Bounds from closed walks for the Hubbard model on a two-dimensional net with 8-rings and two sites per cell at n = 1

Spin-½ electrons move on an infinite two-dimensional lattice with sites A and B in each cell. Each cell's bonds, with the far end's cell offset in brackets, are of two types:
  α: A–A(0,1), B–B(1,1), with t = 1
  β: A–B, with t = 1.5
Each site has three bonds.

  H = −Σ_bonds t T_ij + Σ_sites U d_i,

with T_ij = Σ_σ (c†_iσ c_jσ + h.c.), n_i = n_i↑ + n_i↓ and d_i = n_i↑ n_i↓. Here U = 5. There is n = 1 electron per site, and e is the ground-state energy per site. What do closed walks prove about e and ⟨d⟩?

Bounds are rounded outwards (lower ones down, upper ones up). Gaps come from the printed bounds, as does the percentage after “at least”, which is rounded down.

The Langer–Mattis bound. The lattice is bipartite, so averaging over particle–hole conjugation makes every ⟨n_iσ⟩ = ½. Then b_iσ = (2n_i,−σ − 1)c_iσ has {b, b†} = 1 and ⟨{c, b†}⟩ = 0, so c and b obey Pauli's principle as two orbitals would. Since d = (c†b + b†c)/4 + n_σ/2, H is quadratic in them apart from U/4 per site, and a level ε of the hopping matrix gives the block [[ε, 0.625], [0.625, 0]] for each spin. Filling the negative levels gives
  e ≥ 1.25 − avg √(ε² + 1.5625),
where avg is the mean over that matrix's spectrum. The Fermi sea in a staggered magnetic field ±Δ has ⟨d_i⟩ = ¼ − m_i², m_i being its staggered shift of ⟨n_i↑⟩. With |U|m² ≥ 2Δm − Δ²/|U|,
  e ≤ 1.25 + Δ²/5 − avg √(ε² + Δ²).

At wave vector k the levels solve ε² + (2 cos k₂ + 2 cos(k₁ + k₂))ε − 2.25 + 2 cos k₁ + 2 cos(k₁ + 2k₂) = 0. Let w count the walks of j steps to each site, weighted by the product of their t. Then Σw², averaged over the start, is M_2j = avg ε^2j.
  From A (and likewise B), by j:
    1: 1.5 on B; 1 on A(0,−1), A(0,1). Σw² = 4.25.
    2: 4.25 on A; 1.5 on B(−1,−1), B(0,−1), B(0,1), B(1,1); 1 on A(0,−2), A(0,2). Σw² = 29.0625.
    3: 9.375 on B; 7.5 on A(0,−1), A(0,1); 2.25 on A(−1,−1), A(1,1); 1.5 on B(−2,−2), B(−1,−2), B(−1,0), B(0,−2), B(0,2), B(1,0), B(1,2), B(2,2); 1 on A(0,−3), A(0,3). Σw² ≈ 230.52.
    4: 29.0625 on A; 14.25 on 4 sites; 10.75 on A(0,−2), A(0,2); 4.5 on 4 sites; 2.25 on A(−2,−2), A(2,2); 1.5 on 12 sites; 1 on A(0,−4), A(0,4). Σw² ≈ 2008.1.
Carried on to j = 6, this gives M_2 = 4.25, M_4 = 29.0625, M_6 ≈ 230.52, M_8 ≈ 2008.1, M_10 ≈ 18722 and M_12 ≈ 183600. Numbers marked ≈ are rounded from exact fractions, which the later steps use.

In x = ε², the square root has negative even derivatives and positive odd ones. So Gauss's quadrature overestimates its mean, and Radau's, with an extra node at x = 0, underestimates it.
  One Gauss node, at M_2: e ≥ 1.25 − √(4.25 + 1.5625) ≥ −1.1610.
  One Radau node, at M_4/M_2 = 465/68 with weight M_2²/M_4 = 289/465, and Δ = 1.8: 1.25 + 0.648 − (176/465) × 1.8 − (289/465)√(465/68 + 3.24) gives e ≤ −0.7563.
More nodes are zeros of the orthogonal polynomials P_(j+1) = εP_j − a_j P_(j−1), with a_j = 4.25, 44/17, 2161/748, 91766/23771, ≈2.8678, ≈3.0833. An equation with ≈ has rounded coefficients, and the nodes solve the exact one. Each sum is of weight × square root, and its bound is certified from unrounded values.
  Gauss, to M_6: 176x² − 1712x + 2161 = 0 at 1.49072 and 8.23655; 0.59097 × 1.74735 + 0.40903 × 3.13034 ≈ 2.31303, so e ≥ −1.0631.
  Radau, to M_8, Δ = 1.8: x² − 13.588x + 38.677 ≈ 0 at 4.05898 and 9.52871; 0.25834 × 1.80000 + 0.51503 × 2.70166 + 0.22663 × 3.57333 ≈ 2.66627, so e ≤ −0.7682.
  Gauss, to M_10: x³ − 16.456x² + 66.573x − 35.213 ≈ 0 at 0.62052, 5.48037 and 10.35466; 0.39130 × 1.47750 + 0.47098 × 2.65384 + 0.13772 × 3.45212 ≈ 2.30348, so e ≥ −1.0535.
  Radau, to M_12, Δ = 1.8: x³ − 19.539x² + 108.47x − 154.46 ≈ 0 at 2.193392, 6.483326 and 10.862103; 0.199445 × 1.800000 + 0.315196 × 2.330964 + 0.391290 × 3.118225 + 0.094069 × 3.755277 ≈ 2.667097, so e ≤ −0.7690.
Walks of 16 steps give −1.0524 ≤ e ≤ −0.7691, and of 24 or 32 steps give −1.0522 ≤ e ≤ −0.7691, in <0.1 s. By Radau's rule the lower formula is at most −1.0521.

Anderson's bound instead spreads one cell of H − μN over equivalent terms of an operator h on the sites A00 A01 B01 A02 B02 A03, numbered from 1, and takes its lowest level over all particle numbers. Sites are named by position, so B10 is site B of cell (1,0). The best weights, at μ = 2.48, round to
  h = −0.94(T_12 + T_46)/2 − 1.06 T_24 − 1.5(T_23 + T_45)/2 − 0.06(d_1 + d_6)/2 + 8.91(d_2 + d_4)/2 + 1.15(d_3 + d_5)/2 + 0.04(n_1 + n_6)/2 − 4.44(n_2 + n_4)/2 − 0.56(n_3 + n_5)/2.
With 0, 1, 2, … electrons the lowest levels are about 0.00, −3.52, −5.95, −6.61, −7.164, −7.170, −7.180, −7.159, −7.142, −6.58, −5.90, −3.45, 0.08. The proved minimum gives e ≥ [−7.1800 + 2.48 × 2]/2 = −1.1100.
Below, U varies, and the best bounds' gap is relative to |upper bound|.
U | Langer–Mattis | cluster | upper bound | gap
1.25 | −1.5567 | −1.7686 | −1.5008 | 3.7%
2.5 | −1.3523 | −1.5139 | −1.2048 | 12%
5 | −1.0522 | −1.1100 | −0.7691 | 37%
10 | −0.7000 | −0.6405 | −0.4142 | 55%
20 | −0.3998 | −0.3175 | −0.2111 | 50%
The cluster is better at U = 10 and 20. At large U the two formulas tend to −8.5/|U| and −4.25/|U|.

At U = 5, a matrix-product state of bond dimension 120 on independent strips improves the upper bound to −0.8650, so at least 33% of the gap between the two 32-step bounds lies on the upper side. Thus −1.0522 ≤ e ≤ −0.8650. The lower bound comes from walks of 32 steps, by a separate certificate that is not shown. Since e is concave in U with slope ⟨d⟩, the chord to U = 10 gives ⟨d⟩ ≥ (−0.6405 + 0.8650)/5 ≥ 0.044, and that to U = 1.25 gives ⟨d⟩ ≤ (−0.8650 + 1.5567)/3.75 ≤ 0.185. Uncertified, the lower formula's slope is 0.098, and the best trial state has 0.108.